The best shape of cluster for the Hubbard model on the Lieb lattice at n = 5/9

Spin-½ electrons move on an infinite two-dimensional lattice with sites A, B and C in each cell. Each cell's bonds, with the far end's cell offset in brackets, are A–B, A–C, B–A(1,0), C–A(0,1). Coordination numbers are 4 for A, and 2 for B and C.

  H = −Σ_bonds t T_ij + Σ_sites U d_i,

with T_ij = Σ_σ (c†_iσ c_jσ + h.c.), n_i = n_i↑ + n_i↓ and d_i = n_i↑ n_i↓. Here t = 1 and U = 8. There are n = 5/9 electrons per site, or 5/3 per cell, and e is the ground-state energy per site.

Which of these clusters of six sites gives the highest lower bound on e? Sites are named by position, so B10 is site B of cell (1,0).
  (a) A01 B01 A10 C10 A11 B11
  (b) A00 B00 C00 A01 B01 A10
  (c) A01 B01 C01 C10 A11 C11
  (d) A01 B01 C10 A11 B11 C11

Bounds are rounded outwards (lower ones down, upper ones up). Gaps come from the printed numbers.

Averaging a ground state over the lattice's symmetries keeps its energy and gives equivalent terms equal means. The equivalent sites are B ~ C. So if a cluster operator h has the same total coefficient, for each type of term, as one cell of H − μ Σ n_i, then 3e − (5/3)μ = ⟨h⟩, which is at least the lowest level λ of h over all sectors of particle number and Sᶻ. Each bound has its own best μ, and a cluster's means refer to a mixture of the lowest states of h with the right density. A cell has four bonds, so with the sites numbered as listed, equal weights are:
cluster | bonds | shape | weight of a bond | of a site (A, B)
(a) | 12 25 34 45 56 | tree | 4/5 | 1/3, 2/3
(b) | 12 13 26 34 45 | path | 4/5 | 1/3, 2/3
(c) | 12 13 25 45 56 | tree | 4/5 | 1/2, 1/2
(d) | 12 24 34 45 46 | tree | 4/5 | 1/2, 1/2

Upper bounds come from trial states. Uncorrelated sites, filled at random so as to minimize just the on-site terms, have energy 0. A Hartree–Fock state in a tripled cell (local spins up to 0.36, a net spin of 0.04 per site, densities that differ by up to 0.28 on equivalent sites) gives e ≤ −0.6612. Separate strips holding 11/12 of the bonds, in matrix-product states of bond dimension 120, give e ≤ −0.7898. A gap is the distance from a lower bound to −0.7898, relative to the energy 0.7898 gained over the uncorrelated sites.

Each bound is at its best μ. N lists the particle numbers in one optimal mixture, with uncertified probabilities.
cluster | equal weights | optimized weights | gap | N | seconds
(a) | −1.0693 | −1.0051 | 27% | 3 (0.56), 4 (0.44) | 0.3
(b) | −1.1005 | −1.0624 | 35% | 3 (0.57), 4 (0.43) | 0.3
(c) | −1.0774 | −1.0301 | 30% | 3 (0.67), 4 (0.33) | 0.3
(d) | −1.0219 | −0.9452 | 20% | 3 (0.67), 4 (0.33) | 0.4

Cluster (d) is best either way. Reweighting helps (d) most, by 0.0767.

The weights of (b), at μ = −0.45, round to
  h = −0.97 T_12 − 1.21 T_13 − 0.47 T_26 − 0.97 T_34 − 0.38 T_45 + 4.55 d_1 + 2.7 d_4 + 0.75 d_6 + 5.74 d_2 + 8.9 d_3 + 1.36 d_5 + 0.23 n_1 + 0.16 n_4 + 0.06 n_6 + 0.32 n_2 + 0.5 n_3 + 0.08 n_5.
With 0, 1, 2, … electrons the lowest levels are about 0.00, −1.45, −2.23, −2.437, −2.438, −2.07, −1.27, 0.10, 1.69, 5.04, 10.11, 16.86, 26.70. The proved minimum gives e ≥ [−2.4378 − 0.45 × 5/3]/3 = −1.0626. A separate certificate, not shown, has less rounded coefficients, and its own minimum over all particle numbers gives −1.0624.

The weights of (a), at μ = −0.18, round to
  h = −1.05(T_12 + T_34)/2 − 2.31(T_25 + T_45)/2 − 0.64 T_56 + 1.09(d_1 + d_3)/2 + 6.91 d_5 + 13.54(d_2 + d_4)/2 + 2.46 d_6 + 0.12(n_1 + n_3)/2 + 0.06 n_5 + 0.43(n_2 + n_4)/2 − 0.07 n_6.
The levels are about 0.00, −1.70, −2.53, −2.714, −2.717, −2.60, −2.14, −1.18, 0.40, 2.90, 8.88, 16.42, 25.08. The proved minimum gives e ≥ [−2.7169 − 0.18 × 5/3]/3 ≥ −1.0057. A separate certificate with less rounded coefficients gives −1.0051.

For (d), at μ = 0.13, h is the sum over rows of the coefficient times the average of the operators.
operators | equal share | mean at equal shares (uncertified) | optimized coefficient, rounded
T_ij, total −4:
  T_12 | 1/5 | 0.96 | −0.3
  T_24 | 1/5 | 0.66 | −1.26
  T_34, T_45, T_46 | 3/5 | 0.91 | −2.44
d_i on A, total 8:
  d_1 | 1/2 | 0.003 | −0.08
  d_4 | 1/2 | 0.07 | 8.08
d_i on B and C, total 16:
  d_2 | 1/4 | 0.01 | 6.02
  d_3, d_5, d_6 | 3/4 | 0.01 | 9.98
n_i on A, total −0.13:
  n_1 | 1/2 | 0.58 | 0.15
  n_4 | 1/2 | 0.71 | −0.28
n_i on B and C, total −0.26:
  n_2 | 1/4 | 0.55 | 0.2
  n_3, n_5, n_6 | 3/4 | 0.50 | −0.46
The levels are about 0.00, −2.05, −3.049, −3.052, −3.054, −3.018, −2.77, −1.81, 1.21, 4.26, 7.90, 14.44, 23.22. The proved minimum gives e ≥ [−3.0540 + 0.13 × 5/3]/3 ≥ −0.9458. A separate certificate with less rounded coefficients gives −0.9452. Equal weights let ⟨T_12⟩ exceed ⟨T_24⟩ by 0.30, and the optimum brings both to about 0.81.

The gap 0.1554 of (d) splits among the terms of H by the difference of their uncertified means:
term | coefficient per site | mean in the bound | in the best trial state | part of the gap
T_ij | −4/3 | 0.806 | 0.676 | 0.173
d_i on A | 8/3 | 0.033 | 0.028 | −0.013
d_i on B and C | 16/3 | 0.008 | 0.007 | −0.005

Two shapes can share H, each adding its own λ. Pairing (d) with (a), (b) or (c) gains nothing at this precision.

Result: −0.9452 ≤ e ≤ −0.7898, a gap of 20%. The lower bound comes from the separate certificate for cluster (d). The best mean-field energy found, −0.6612, is too high by 0.1286 to 0.2840.

With U set to zero, the optimized bounds become (a) −1.3218, (b) −1.3899, (c) −1.3568 and (d) −1.2716, so the lead is unchanged.